Conditions for an energy difference from 2-RDM bounds: 6 electrons in 5 orbitals of cyanic acid with its O–C bond stretched to 2.45 Å

Cyanic acid (CHNO, SMILES OC#N), with its O–C bond stretched from 1.28 to 2.45 Å. Bond lengths in Å: C–N 1.14. We keep 6 electrons in 5 localized RHF/cc-pVDZ orbitals, and freeze the other 16. Filled in the mean field: 1 = σ(O–C), 2 = sp(N), 3 = π(C–N). Empty: 4 = σ*(O–C), 5 = π*(C–N).

H = Σ h_pq E_pq + ½ Σ (pq|rs)(E_pq E_rs − δ_qr E_ps), where E_pq = a_p†a_q + b_p†b_q, and a and b annihilate up and down electrons. Our bounds are for this finite model, defined by these rounded integrals, with h_pq = h_qp, (pq|rs) = (qp|rs) = (rs|pq) and all others zero. All energies are in millihartree.
h11 = −2051, h22 = −2740, h33 = −2564, h44 = −1823, h55 = −2212, h12 = 87, h14 = 357, h24 = 104, h35 = 179
(11|11) = 485, (11|22) = 216, (11|33) = 312, (11|44) = 484, (11|55) = 350, (22|22) = 751, (22|33) = 484, (22|44) = 216, (22|55) = 495, (33|33) = 539, (33|44) = 287, (33|55) = 531, (44|44) = 547, (44|55) = 319, (55|55) = 557
(12|12) = 5, (13|13) = 16, (14|14) = 203, (15|15) = 32, (23|23) = 41, (24|24) = 19, (25|25) = 58, (34|34) = 9, (35|35) = 152, (45|45) = 20
(11|12) = 2, (11|14) = −29, (11|24) = 33, (11|35) = 86, (22|12) = −18, (22|14) = −57, (22|24) = −82, (22|35) = −168, (33|12) = −22, (33|14) = −110, (33|24) = −30, (33|35) = −40, (44|12) = 14, (44|14) = 64, (44|24) = 42, (44|35) = 66, (55|12) = −24, (55|14) = −130, (55|24) = −29, (55|35) = −20
(12|14) = 28, (12|24) = 5, (12|35) = −2, (13|15) = 21, (13|23) = −4, (13|25) = −4, (13|34) = −11, (13|45) = −17, (14|24) = 21, (14|35) = −43, (15|23) = 1, (15|25) = −14, (15|34) = −15, (15|45) = −24, (23|25) = −45, (23|45) = 4, (24|35) = 31, (25|34) = 6, (25|45) = 4, (34|45) = 12

Let Δ be the energy of the lowest triplet with 6 electrons less that of the lowest singlet with 6, which is a spin gap within these orbitals. The difference of two lower bounds only estimates Δ. A rigorous window takes each lower bound against the other state's upper bound, so its width is the sum of the two gaps. Which conditions narrow it? The variational 2-RDM (two-electron reduced density matrix) lower bound, or bootstrap, is a semidefinite program. Its unknowns are the one- and two-body moments (expectation values), and it minimizes ⟨H⟩ under conditions that the true state meets. The moments that it finds, the minimizer, need not be those of any state. They can be taken real, and averaged over spin rotations and the changes of orbitals' signs that leave H unchanged. For an open shell, averaging over rotations makes the program smaller but the bound weaker. We start with the sum rules ⟨N⟩ = 6, ⟨E_pq N⟩ = 6⟨E_pq⟩ and ⟨S²⟩ = 0 for the singlet, or ⟨N⟩ = 6, ⟨E_pq N⟩ = 6⟨E_pq⟩ and ⟨S²⟩ = 2 for the triplet, and with ⟨O†O⟩ ≥ 0 for every O that removes two electrons (the P condition), adds two (Q) or moves one (G). At each step we try further conditions, going on to larger ones, up to a limit, if none gains much. We shortlist them by their results, and from that list keep for both states the cheapest that narrows the window at least half as much as the best. Where a cost differs between the states we give the larger.

For orbital 1, say, n1 = E11, m1 = 2 − n1, q1 = n1 − 1, S1 is its spin, and z1, s1 and d1 project on zero, single and double occupation. Numbers are computed in floating point unless they are called proved. Proved bounds are rounded outwards. Unproved energies and gains can be off by 1 in their last digit, as we round them so that they add up. Working uses the printed numbers, an expectation value given without working uses the unrounded moments, and a 0 may be a small number rounded.

The upper bounds come from trial states. Their main configurations are given as the number of electrons in each orbital, with their weights rounded down.
With 6 electrons, the lowest singlet eigenvector is at −9142.322, with 22200 78.1%, 02220 15.3%, 22002 2.1%, 12210 1.1%, 12111 1.1%, 11220 0.65%.
With 6 electrons, the lowest triplet eigenvector is at −9088.682, with 12210 92.6%, 12012 2.8%, 21210 1.9%, 12111 1.2%, 22101 0.52%, 02121 0.18%.
They put Δ at 53.640.

Step 1. P, Q and G leave gaps of 5.061 and 8.524. So the difference of the two lower bounds has an error of −3.463, and the window on Δ has width 13.585.

We look at the singlet. We show a few of the moments, rounded, in units of 10⁻⁴. We mostly pick ones that differ a lot from the trial state's, or that a test below depends on.
moment | meaning | trial state | minimizer
m1 | holes in σ(O–C) | 3505 | 3481
m1n4 | holes in σ(O–C) times electrons in σ*(O–C) | 6755 | 6812
n4n5 | electrons in σ*(O–C) times electrons in π*(C–N) | 392 | 636
S1·S5 | spin correlation of σ(O–C) and π*(C–N) | −20 | 35
S3·S4 | spin correlation of π(C–N) and σ*(O–C) | −14 | −69
E51² | a pair from σ(O–C) to π*(C–N) | −228 | −767
E53² | a pair from π(C–N) to π*(C–N) | −3226 | −3431
Against the trial state, the minimizer changes the terms of H that move no electrons by +5.67. Among the others, it saves most on moving a pair from π(C–N) to π*(C–N) (−3.11), then a pair from σ(O–C) to π*(C–N) (−1.73), then two electrons from σ(O–C) and π(C–N) to σ*(O–C) and π*(C–N) (−1.45).

To find the numbered tests, we scan thousands of simple inequalities at the minimizer, and pick a few that it breaks, favouring short ones with a large estimated gain.

(1) X = n4 − m1, the electrons in σ(O–C) and σ*(O–C) less 2, takes integer values, so X² ≥ X.
⟨X⟩ = ⟨n4 − m1⟩ = 3690 − 3481 = 209
⟨X²⟩ = ⟨m1 + n4 + 2 z1 + 2 d4 − 2 m1n4⟩ = 3481 + 3690 + 2(1626) + 2(1674) − 2(6812) = 147
⟨½X(X − 1)⟩ = ½(147) − ½(209) = −31, which is impossible. The trial state gives 11.7. Mixing in 31/42.7 ≈ 73% of the trial state would repair it, so alone it can close at most that much of the gap.

We look at the triplet.
moment | meaning | trial state | minimizer
d5 | π*(C–N) doubly occupied | 305 | 495
q1 | excess electrons in σ(O–C) | 247 | 818
s1 | σ(O–C) singly occupied | 9711 | 9007
S4·S5 | spin correlation of σ*(O–C) and π*(C–N) | 15 | 124
E53² | a pair from π(C–N) to π*(C–N) | −3265 | −3826
Against the trial state, the minimizer changes the terms of H that move no electrons by +14.83. Among the others, it saves most on moving a pair from π(C–N) to π*(C–N) (−8.52), then a pair from σ(O–C) to σ*(O–C) (−6.03).

(2) W = S3·S5 − 2 S4·S5 vanishes unless π*(C–N) has an unpaired electron. If only orbital 3 has one too, W ≥ −¾, and if only 4 has, W ≥ −½. If both have, W is −¼ in the quartet and ¼ ± ½√7 in the doublets. So, rounding down, W ≥ −(9/8) s5.
⟨(9/8) s5 + S3·S5 − 2 S4·S5⟩ = (9/8)(25) + (−13) − 2(124) ≈ −233, which is impossible. The trial state gives 239. So alone it can close at most 233/472 ≈ 49% of the gap.

(3) An odd number of electrons in σ(O–C) leaves a net spin. With Y = q1 and T = S1 − 2 S5, Y + 2Tz is odd, so its square is at least 1, and averaging over rotations gives 3Y² + 4T² ≥ 3.
⟨Y²⟩ = ⟨1 − s1⟩ = 10000 − 9007 = 993
⟨T²⟩ = ⟨¾ s1 + 3 s5 − 4 S1·S5⟩ = ¾(9007) + 3(25) − 4(119) ≈ 6354
⟨3Y² + 4T² − 3⟩ = 3(993) + 4(6354) − 30000 = −1605, which is impossible. The trial state gives 2759.

Erdahl's T1 condition is ⟨O†O + OO†⟩ ≥ 0 for any sum O of products of three annihilators. The three-body terms cancel. T2 is like T1, but for products of a creator followed by two annihilators. T2′ extends T2 by letting each of its two squares add its own single annihilators, on any of the same orbitals, to O. Braces limit O to some orbitals. Three sets in braces give the orbitals for each of O's three factors. Doublet or quartet limits O to that spin. We can ask that a few orbitals have a positive reduced density matrix, with only the electron numbers and spins that the other orbitals can complete. Its higher moments are new unknowns, shared with any other condition on those orbitals.
A condition's cost is its number of Lagrange multipliers: one for an equation or inequality, and r(r + 1)/2 for each spin block with r rows, which makes 1000 for P, Q and G. Its gain is the rise in the bound when we add it and solve again.
To search for good orbitals for a type of condition, we estimate the gains of many choices for one state, solve with up to three of the most promising, and list the best for that state. Other candidates may just take the orbitals of a numbered test. In all we solve with 21 conditions, and list 12.
condition | cost | singlet's gain | triplet's gain | error | width
(1) alone | 1 | 0.146 | 0.790 | −2.819 | 12.649
(2) alone | 1 | 0.000 | 0.717 | −2.746 | 12.868
quartet T1 on {1,2,3,5} | 10 | 0.000 | 0.062 | −3.401 | 13.523
density matrix of {1,5} | 15 | 0.157 | 0.714 | −2.906 | 12.714
(3) for every choice of orbitals | 20 | 0.000 | 0.893 | −2.570 | 12.692
quartet T2 on {1,5}†{1,5}{3,5} | 21 | 0.358 | 0.345 | −3.476 | 12.882
T1 on {1,3,5} | 37 | 0.016 | 1.926 | −1.553 | 11.643
T2 on {1,5} | 39 | 0.064 | 0.685 | −2.842 | 12.836
T2 on {4,5} | 39 | 0.046 | 0.724 | −2.785 | 12.815
(2) for every choice of orbitals | 60 | 0.196 | 1.100 | −2.559 | 12.289
T2′ on {4,5} | 81 | 0.046 | 0.724 | −2.785 | 12.815
T2′ on {5}†{5}{1,2,4} | 111 | 0.513 | 1.508 | −2.468 | 11.564
We keep T1 on {1,3,5}, and the gaps become 5.045 and 6.598.

Step 2. The triplet has the larger gap.
moment | meaning | trial state | minimizer
d5 | π*(C–N) doubly occupied | 305 | 454
s1 | σ(O–C) singly occupied | 9711 | 9309
S3·S4 | spin correlation of π(C–N) and σ*(O–C) | −42 | 161
S4·S5 | spin correlation of σ*(O–C) and π*(C–N) | 15 | 121
E53² | a pair from π(C–N) to π*(C–N) | −3265 | −3582

The negative eigenvalues of the whole T1 matrix, over spin orbitals, add up to −1272 in those units, with most weight on products of the orbitals 345 (32%), 135 (16%), 235 (13%) and 335 (7%). Those of T2 add up to −4277, led by 5†35 (15%), 5†45 (13%), 5†15 (12%) and 4†35 (10%).

(4) The spin of σ*(O–C) can couple to π*(C–N) only while that holds one electron, and S4·S5 is −¾ in a singlet and ¼ in a triplet. So S4·S5 ≤ ¼ s5.
⟨¼ s5 − S4·S5⟩ = ¼(32) − 121 = −113, which is impossible. The trial state gives 43. So alone it can close at most 113/156 ≈ 72% of the gap.

(5) This tests the amplitude for moving an electron from σ(O–C) to σ*(O–C) with the T2 operators u = E13a5, v = E43a5 and w = E45a3, writing (u,v) for ⟨u†v + vu†⟩.
(u,u) = ⟨½ m3 + ½ n5 + ½ q1m3 − ½ q1n5 − ½ m3n5 − 2 S1·S3⟩ = ½(1065) + ½(940) + ½(248) − ½(129) − ½(1692) − 2(−56) = 328
(v,v) = ⟨½ m3 + ½ n5 + ½ m3q4 − ½ m3n5 − ½ q4n5 − 2 S3·S4⟩ = ½(1065) + ½(940) + ½(−49) − ½(1692) − ½(−34) − 2(161) = −173, which is already impossible
(w,w) = ⟨½ m3 + ½ n5 + ½ m3q4 − ½ m3n5 − ½ q4n5 − 2 S4·S5⟩ = ½(1065) + ½(940) + ½(−49) − ½(1692) − ½(−34) − 2(121) = −93, which is already impossible
(u,v) = ⟨−½ E41n5 + E43E31⟩ = −½(108) + (−225) = −279
(u,w) = ⟨−½ E43E31 − ½ E51E45⟩ = −½(−225) − ½(−180) = 202.5
(v,w) = ⟨−¼ m3 − ¼ n5 − ¼ m3q4 + ¼ m3n5 + ¼ q4n5 + S3·S4 − S3·S5 + S4·S5⟩ = −¼(1065) − ¼(940) − ¼(−49) + ¼(1692) + ¼(−34) + 161 − (−6) + 121 = 213.5
For O = u + v − w, (O,O) = 328 + (−173) + (−93) + 2(−279) − 2(202.5) − 2(213.5) = −1328, which is impossible. The trial state gives 284. So alone it can close at most 1328/1612 ≈ 82% of the gap.

We solve with 16 conditions, and list 9.
condition | cost | singlet's gain | triplet's gain | error | width
(4) alone | 1 | 0.000 | 0.524 | −1.029 | 11.119
(5) alone | 1 | 0.000 | 0.887 | −0.666 | 10.756
density matrix of {4,5} | 15 | 0.034 | 0.544 | −1.043 | 11.065
T2 on {4,5} | 39 | 0.034 | 0.483 | −1.104 | 11.126
T1 on {1,4}{3,5}{3,5} | 39 | 2.247 | 3.555 | −0.245 | 5.841
T2′ on {4,5} | 81 | 0.034 | 0.483 | −1.104 | 11.126
(5) for every choice of orbitals | 120 | 0.000 | 0.930 | −0.623 | 10.713
T1 on {3,5}{1,4,5}{3,4,5} | 146 | 2.305 | 3.874 | +0.016 | 5.464
quartet T2 on {1,4,5}†{1,3,5}{2,3,5} | 171 | 1.962 | 0.480 | −3.035 | 9.201
We keep T1 on {1,4}{3,5}{3,5}, and the gaps become 2.798 and 3.043.

Step 3. The triplet has the larger gap.
moment | meaning | trial state | minimizer
q1 | excess electrons in σ(O–C) | 247 | 492
m2n5 | holes in sp(N) times electrons in π*(C–N) | 112 | 254
m3q4 | holes in π(C–N) times excess electrons in σ*(O–C) | −16 | −252
q1m3 | excess electrons in σ(O–C) times holes in π(C–N) | 54 | 418
E52² | a pair from sp(N) to π*(C–N) | −785 | −1201

(6) An odd number of electrons in sp(N) and π*(C–N) leaves a net spin. With Y = m2 + 2 m3 − n5 − 1 and T = S2 − S5, Y + 2Tz is odd, so 3Y² + 4T² ≥ 3.
⟨Y²⟩ = ⟨1 − m2 + 3 n5 + 2 z2 + 8 z3 + 2 d5 + 4 m2m3 − 2 m2n5 − 4 m3n5⟩ = 10000 − 371 + 3(868) + 2(39) + 8(278) + 2(370) + 4(59) − 2(254) − 4(1418) = 9331
⟨T²⟩ = ⟨¾ s2 + ¾ s5 − 2 S2·S5⟩ = ¾(294) + ¾(128) − 2(8) = 300.5
⟨3Y² + 4T² − 3⟩ = 3(9331) + 4(300.5) − 30000 = −805, which is impossible. The trial state gives 226. So alone it can close at most 805/1031 ≈ 78% of the gap.

(7) An orbital that is empty or doubly occupied acts as a spin ½ (Anderson's pseudospin), which adding a pair flips. W = ¼[(n3 − 1)(n4 − 1) + (E34² + E43²)] is a product of the pseudospins of π(C–N) and σ*(O–C). It is ¼ or −¾ if neither is singly occupied, and otherwise 0. So W ≤ ¼(1 − s4).
⟨¼(1 − s4) − W⟩ = ⟨¼ − ¼ q4 − ¼ s4 + ¼ m3q4 − ½ E43²⟩ = 2500 − ¼(−20) − ¼(9918) + ¼(−252) − ½(4) = −39.5, which is impossible. The trial state gives 23.7.

We solve with 17 conditions, and list 10.
condition | cost | singlet's gain | triplet's gain | error | width
(6) alone | 1 | 0.037 | 0.356 | +0.074 | 5.448
density matrix of {3,4} | 15 | 0.000 | 0.077 | −0.168 | 5.764
(7) for every choice of orbitals | 20 | 0.000 | 0.038 | −0.207 | 5.803
quartet T1 | 55 | 0.000 | 0.045 | −0.200 | 5.796
T2′ on {3,4} | 81 | 0.000 | 0.037 | −0.208 | 5.804
T1 on {1,4}{3,4}{1,4,5} | 101 | 0.059 | 0.546 | +0.242 | 5.236
quartet T2 on {1,3,5}†{1,3,4}{2,3,4} | 171 | 0.662 | 0.000 | −0.907 | 5.179
quartet T2 on {3,4,5}†{1,4,5}{3,4,5} | 171 | 0.407 | 0.364 | −0.288 | 5.070
T2 on {3,5}†{1,4}{3,5} | 172 | 0.290 | 0.597 | +0.062 | 4.954
T1 on {1,2,4,5} | 220 | 0.869 | 0.912 | −0.202 | 4.060
We keep T1 on {1,2,4,5}, and the gaps become 1.929 and 2.131.

Step 4. The triplet has the larger gap.
moment | meaning | trial state | minimizer
m2 | holes in sp(N) | 271 | 353
q1 | excess electrons in σ(O–C) | 247 | 330
E52² | a pair from sp(N) to π*(C–N) | −785 | −1096
E31E54 | electrons from σ(O–C) to π(C–N) and from σ*(O–C) to π*(C–N) | 10 | 214
E51E45 | electrons from σ(O–C) to π*(C–N) and from π*(C–N) to σ*(O–C) | −82 | −117

(8) This tests the amplitude for moving two electrons from σ(O–C) and σ*(O–C) to π(C–N) and π*(C–N) with the T2′ operators u = E45a3, v = q4a1 and w = E13a5.
(u,u) = ⟨½ m3 + ½ n5 + ½ m3q4 − ½ m3n5 − ½ q4n5 − 2 S4·S5⟩ = ½(822) + ½(866) + ½(16) − ½(1393) − ½(6) − 2(15) = 122.5
(v,v) = ⟨1 − s4⟩ = 10000 − 9918 = 82
(w,w) = ⟨½ m3 + ½ n5 + ½ q1m3 − ½ q1n5 − ½ m3n5 − 2 S1·S3⟩ = ½(822) + ½(866) + ½(66) − ½(48) − ½(1393) − 2(−76) = 308.5
(u,v) = ⟨½ E31E54⟩ = ½(214) = 107
(u,w) = ⟨−½ E43E31 − ½ E51E45⟩ = −½(−181) − ½(−117) = 149
(v,w) = 0
For O = 2u − 2v − w, (O,O) = 4(122.5) + 4(82) + 308.5 − 8(107) − 4(149) + 4(0) = −325.5, which is impossible. The trial state gives 571.

We solve with 17 conditions, and list 9.
condition | cost | singlet's gain | triplet's gain | error | width
quartet T1 | 55 | 0.000 | 0.056 | −0.146 | 4.004
T2′ on {1,2} | 81 | 0.000 | 0.000 | −0.202 | 4.060
(8) for every choice of orbitals | 120 | 0.000 | 0.031 | −0.171 | 4.029
quartet T2 on {3,4,5}†{1,4,5}{3,4,5} | 171 | 0.319 | 0.343 | −0.178 | 3.398
T2′ on {1,4}†{1,3}{4,5} | 336 | 0.000 | 0.071 | −0.131 | 3.989
T2 on {1,3,4,5}†{5}{1,3,4} | 378 | 0.101 | 0.076 | −0.227 | 3.883
quartet T2 on {3,4,5}†{1,3,4,5}{2,3,4,5} | 465 | 0.633 | 0.348 | −0.487 | 3.079
T2′ on {1,2,4} | 606 | 0.021 | 0.049 | −0.174 | 3.990
all of T1 | 875 | 1.098 | 0.798 | −0.502 | 2.164
We keep quartet T2 on {3,4,5}†{1,3,4,5}{2,3,4,5}, and the gaps become 1.296 and 1.783. The window is narrower, but the two errors cancel less well than before.

Step 5. The triplet has the larger gap.
moment | meaning | trial state | minimizer
q1 | excess electrons in σ(O–C) | 247 | 365
q4 | excess electrons in σ*(O–C) | −17 | −59
s1 | σ(O–C) singly occupied | 9711 | 9599
E52² | a pair from sp(N) to π*(C–N) | −785 | −1019
E51E43 | electrons from σ(O–C) to π*(C–N) and from π(C–N) to σ*(O–C) | 513 | 778

We solve with 15 conditions, and list 7.
condition | cost | singlet's gain | triplet's gain | error | width
T2 on {1,2} | 39 | 0.000 | 0.000 | −0.487 | 3.079
quartet T1 | 55 | 0.000 | 0.000 | −0.487 | 3.079
density matrix of {1,3,4,5} | 475 | 0.828 | 1.290 | −0.025 | 0.961
quartet T2 on {1,2,3,5}†{1,3,4,5}{2,3,4,5} | 820 | 0.476 | 0.001 | −0.962 | 2.602
all of T1 | 875 | 0.580 | 0.554 | −0.513 | 1.945
T2′ on {3,5}†{1,4}{1,2,3,4,5} | 1008 | 0.144 | 0.263 | −0.368 | 2.672
T2 on {1,3,5}†{1,3,4}{1,4,5} | 1074 | 0.081 | 0.245 | −0.323 | 2.753
We keep the density matrix of {1,3,4,5}, and the gaps become 0.468 and 0.493.

For comparison, P, Q and G would leave 0.831 and 1.333 with all of T1 at a cost of 875, or 0.104 and 0.535 with all of T2′ at a cost of 10455.

For the member of the multiplet with Sz = S, which S₊ annihilates, instead of the average over rotations, P, Q and G alone would cost 2795 and leave an energy gap of 0.072 for the triplet.

For the conditions that we kept, the Lagrange multipliers write H as a constant plus terms with nonnegative expectation values (a sum-of-squares certificate, too long to print). Rounding them and the trial states, checking in exact arithmetic and rounding the result outwards proves −9142.791 ≤ E(singlet) ≤ −9142.322 and −9089.175 ≤ E(triplet) ≤ −9088.682.
So 53.147 ≤ Δ ≤ 54.109.